A donor with mass ratio 5, m = 2: a lower bound from the local energy, built term by term

An electron moves at distance r from a charge 1 fixed at the origin, and at distance ρ from the z axis. Its mass is 5 along z and 1 across, so throughout, the z terms of ∇² and of products of gradients are divided by 5. E is the lowest level with angular momentum 2 about the z axis. In the crystal's effective atomic units
  H = −∇²/2 + V, with V = −1/r.
A large variational calculation gives E ≈ −0.0661931 (computed), and the continuum for this symmetry starts at 0. The task is to prove a lower bound without a basis set.

The configurations are 0 ≤ ρ ≤ r. The lowest state is unique and has no nodes beyond those that its symmetry forces, so it is χ times a function of r and ρ, where χ = (x + iy)². As ∇²χ = 0, ∇²(χf) = χΔf, where Δf = ∇²f + 2∇χ·∇f/χ. Then
  |∇r|² = 1/5 + 4ρ²/(5r²), |∇ρ|² = 1, ∇r·∇ρ = ρ/r, Δr = 6/r − 4ρ²/(5r³), Δρ = 5/ρ.

The local energy of φ = χ exp(−S) is
  W = Hφ/φ = V + ΔS/2 − |∇S|²/2.
For any state ψ of this form, integration by parts gives ⟨ψ|H − W|ψ⟩ = ∫|∇ψ − ψ∇φ/φ|²/2 ≥ 0, so E ≥ inf W (Barta's inequality). Here S must be finite inside the region. It may have cusps, but no kink across a surface, which would add a delta function to W. W is concave in the coefficients of S, so optimizing them is a convex problem with one constraint for each configuration, and only a few constraints are active. Adding a multiple of f to S changes W at the rate Δf/2 − ∇S·∇f. It can raise the best bound by at most its coefficient times the sum of these rates, weighted by the active constraints' Lagrange multipliers. Limits are for ε → 0⁺. Where W diverges, the constraint is that its leading coefficient is not negative, and the rates are those of that coefficient. The rates use the printed coefficients. Multipliers and optimized values are only computed. The multipliers add up to 1, apart from those where W diverges, and negligible ones are left out. “Proved” means that W ≥ the bound, with its denominators cleared, was verified rigorously for all configurations by Bernstein subdivision. Proved bounds are rounded down, and the gaps and their percentages come from the bounds and E as printed.

Start with S = αr, for which
  W = (3α − 1)/r − 2αρ²/(5r³) − α²/10 − 2α²ρ²/(5r²).
With α = 0.385, E ≥ −0.0742 is proved, which leaves a gap of 0.0080 to the computed E.
At the optimum, the active constraints are:
  (1) r = 5, ρ = 5 (perpendicular to the axis): W = −α²/2 + 13α/25 − 1/5, multiplier 0.74
  (2) r = 1/ε, ρ = 1/ε (far away, perpendicular to the axis): W → −α²/2, multiplier 0.26
Constraint (1) lies on r = ρ, where
  W = (13α − 5)/(5ρ) − α²/2.

Each new term comes from a scan of simple ones, with constants sized from the variational wave function. Every candidate in turn is added, with all the coefficients roughly optimized, and one is picked by how much of the gap it closes, with a penalty for a long Δf. The other candidates shown are sampled afterwards, favouring those that gain, but leaving out any that beat it or nearly tie. Pairs of the candidates shown are tried too, though some may be skipped. A pair is kept only if it looks clearly better than those tried that include the term picked and have no tiny coefficient. The search also tries dropping a term that it added earlier, or changing any constant in it. These tries are reported only when they are adopted.

Round 1. About 70 candidates are tried for a term βf, including these:
  f = ρ³/(3 + r)², Δf = 21ρ/(3 + r)² − 24ρ³/(r(3 + r)³) + 8ρ⁵/(5r³(3 + r)³) + 24ρ⁵/(5r²(3 + r)⁴) + 6ρ³/(5(3 + r)⁴).
  f = ρ³/(3 + r), Δf = 21ρ/(3 + r) − 12ρ³/(r(3 + r)²) + 4ρ⁵/(5r³(3 + r)²) + 8ρ⁵/(5r²(3 + r)³) + 2ρ³/(5(3 + r)³). It makes ε²W → −2β² at r = 1/ε, ρ = 1/ε, so β = 0.
  f = ρ⁶/r⁵, Δf = 60ρ⁴/r⁵ − 84ρ⁶/r⁷ + 28ρ⁸/r⁹.
  f = ρ²/(3 + r), Δf = 12/(3 + r) − 10ρ²/(r(3 + r)²) + 4ρ⁴/(5r³(3 + r)²) + 8ρ⁴/(5r²(3 + r)³) + 2ρ²/(5(3 + r)³).
  f = ρ³/(10 + r), Δf = 21ρ/(10 + r) − 12ρ³/(r(10 + r)²) + 4ρ⁵/(5r³(10 + r)²) + 8ρ⁵/(5r²(10 + r)³) + 2ρ³/(5(10 + r)³). It makes ε²W → −2β² at r = 1/ε, ρ = 1/ε, so β = 0.
The rates are left out, because not all their weighted sums are reliable.
With all the coefficients optimized again:
  f | best β | bound
  ρ³/(3 + r)² | −0.22 | −0.0738
  ρ⁶/r⁵ | −0.020 | −0.0724
  ρ²/(3 + r) | −0.26 | −0.0712
Keep ρ²/(3 + r), so that S = αr + βρ²/(3 + r).
With β = −0.26 and α = 0.63, E ≥ −0.0714 is proved, which leaves a gap of 0.0052.
At the optimum, the active constraints are:
  (1) r = 6.8, ρ = 6.8 (perpendicular to the axis): multiplier 0.97
  (2) r = 9, ρ = 0 (along the axis): W = −α²/10 + α/3 + β/2 − 1/9, multiplier 0.03
Constraint (2) lies on ρ = 0, where
  W = (3α − 1)/r − α²/10 + 6β/(3 + r).

Round 2. About 70 candidates are tried for a term γf, including these:
  f = ln(20 + r² − ρ²), Δf = 2(20 − r² + ρ²)/(5(20 + r² − ρ²)²).
  f = ρ⁴/r³, Δf = 32ρ²/r³ − 198ρ⁴/(5r⁵) + 12ρ⁶/r⁷.
  f = r²/(300 + r²), Δf = 120(9300 + 27r² − 16ρ²)/(300 + r²)³.
  f = r², Δf = 62/5. It makes ε²W → −2γ²/5 at r = 1/ε, ρ = 0, so γ = 0.
Two more from the sample are left out, because their weighted sums of rates are unreliable.
With all the coefficients optimized again:
  f | rates at (1), (2) | weighted sum | best γ | bound
  ln(20 + r² − ρ²) | 0.01, −0.024 | 0.0090 | 0.37 | −0.0683
  ρ⁴/r³ | −0.071, 0 | −0.069 | −0.079 | −0.0680
  r²/(300 + r²) | 0.00076, 0.0078 | 0.00097 | 1.5 | −0.0698
Keep ρ⁴/r³, so that S = αr + βρ²/(3 + r) + γρ⁴/r³.
With γ = −0.08, β = −0.14 and α = 0.587, E ≥ −0.06805 is proved, which leaves a gap of 0.0019.
At the optimum, the active constraints are:
  (1) r = 8.4, ρ = 8.4 (perpendicular to the axis): multiplier 0.82
  (2) r = 4.7, ρ = 3.9 (at 56° to the axis): multiplier 0.18

Round 3. About 60 candidates are tried for a term δf, including these:
  f = ln(30 + ρ), Δf = 5/(ρ(30 + ρ)) − 1/(30 + ρ)². It makes εW → δ/12 at r = 5 + ε, ρ = ε, so δ ≥ 0.
  f = ln(20 + r² − ρ²).
  f = rρ²/(3 + r), Δf = 12r/(3 + r) + 10ρ²/(r(3 + r)) − 4ρ⁴/(5r³(3 + r)) − 4ρ⁴/(5r²(3 + r)²) − 52ρ²/(5(3 + r)²) + 2rρ²/(5(3 + r)³) + 8ρ⁴/(5r(3 + r)³). It makes ε²W → −2δ² at r = 1/ε, ρ = 1/ε, so δ = 0.
  f = ln(3 + r), Δf = 6/(r(3 + r)) − 4ρ²/(5r³(3 + r)) − 1/(5(3 + r)²) − 4ρ²/(5r²(3 + r)²).
With all the coefficients optimized again:
  f | rates at (1), (2) | weighted sum | best δ | bound
  ln(30 + ρ) | −0.0024, 0.010 | −0.00017 | no gain (meaning under about 1% of what is left to gain)
  ln(20 + r² − ρ²) | 0.01, −0.012 | 0.0060 | 0.19 | −0.06717
  ln(3 + r) | −0.0097, 0.032 | −0.0022 | −0.064 | −0.06789
Keep ln(20 + r² − ρ²), so that S = αr + βρ²/(3 + r) + γρ⁴/r³ + δ ln(20 + r² − ρ²).
With δ = 0.2, γ = −0.064, β = −0.1 and α = 0.5289, E ≥ −0.0672 is proved, which leaves a gap of 0.0010.
At the optimum, the active constraints are:
  (1) r = 6.74, ρ = 6.62 (at 79° to the axis): multiplier 0.62
  (2) r = 5.4, ρ = 4.9 (at 65° to the axis): multiplier 0.22
  (3) r = 100.2, ρ = 100 (at 86° to the axis): multiplier 0.16

Round 4. About 60 candidates are tried for a term ηf, including these:
  f = ln(100 + r²), Δf = 62/(5(100 + r²)) − 4r²/(5(100 + r²)²) − 16ρ²/(5(100 + r²)²).
  f = ρ²/r, Δf = 12/r − 48ρ²/(5r³) + 12ρ⁴/(5r⁵).
  f = ρ⁴/r², Δf = 32ρ²/r² − 134ρ⁴/(5r⁴) + 32ρ⁶/(5r⁶). It makes ε²W → −2η² at r = 1/ε, ρ = 1/ε, so η = 0.
  f = r²/(300 + r²).
  f = ρ²/(30 + r)², Δf = 12/(30 + r)² − 20ρ²/(r(30 + r)³) + 8ρ⁴/(5r³(30 + r)³) + 24ρ⁴/(5r²(30 + r)⁴) + 6ρ²/(5(30 + r)⁴).
With all the coefficients optimized again:
  f | rates at (1), (2), (3) | weighted sum | best η | bound
  ln(100 + r²) | 0.0049, 0.018, −0.0068 | 0.0059 | 0.47 | −0.06689
  ρ²/r | 0.0069, 0.21, −0.34 | −0.0039 | −0.051 | −0.06702
  r²/(300 + r²) | 0.0020, 0.0068, −0.00020 | 0.0027 | 0.83 | −0.06693
  ρ²/(30 + r)² | 0.00039, 0.0017, −0.00095 | 0.00046 | 3.7 | −0.06694
Keep ln(100 + r²), so that S = αr + βρ²/(3 + r) + γρ⁴/r³ + δ ln(20 + r² − ρ²) + η ln(100 + r²).
With η = 0.5, δ = 0.18, γ = −0.036, β = −0.195 and α = 0.5384, E ≥ −0.0669 is proved, which leaves a gap of 0.00071.

In all, S = 0.5384r − 0.195ρ²/(3 + r) − 0.036ρ⁴/r³ + 0.18 ln(20 + r² − ρ²) + 0.5 ln(100 + r²)
gives E ≥ −0.0669. The gap is 8.8% of the first one, and 1.1% of the binding energy. Optimized, all the terms give −0.06689, and leaving out one that was added earlier would give:
  without ρ²/(3 + r): −0.0722
  without ρ⁴/r³: −0.06782
  without ln(20 + r² − ρ²): −0.06784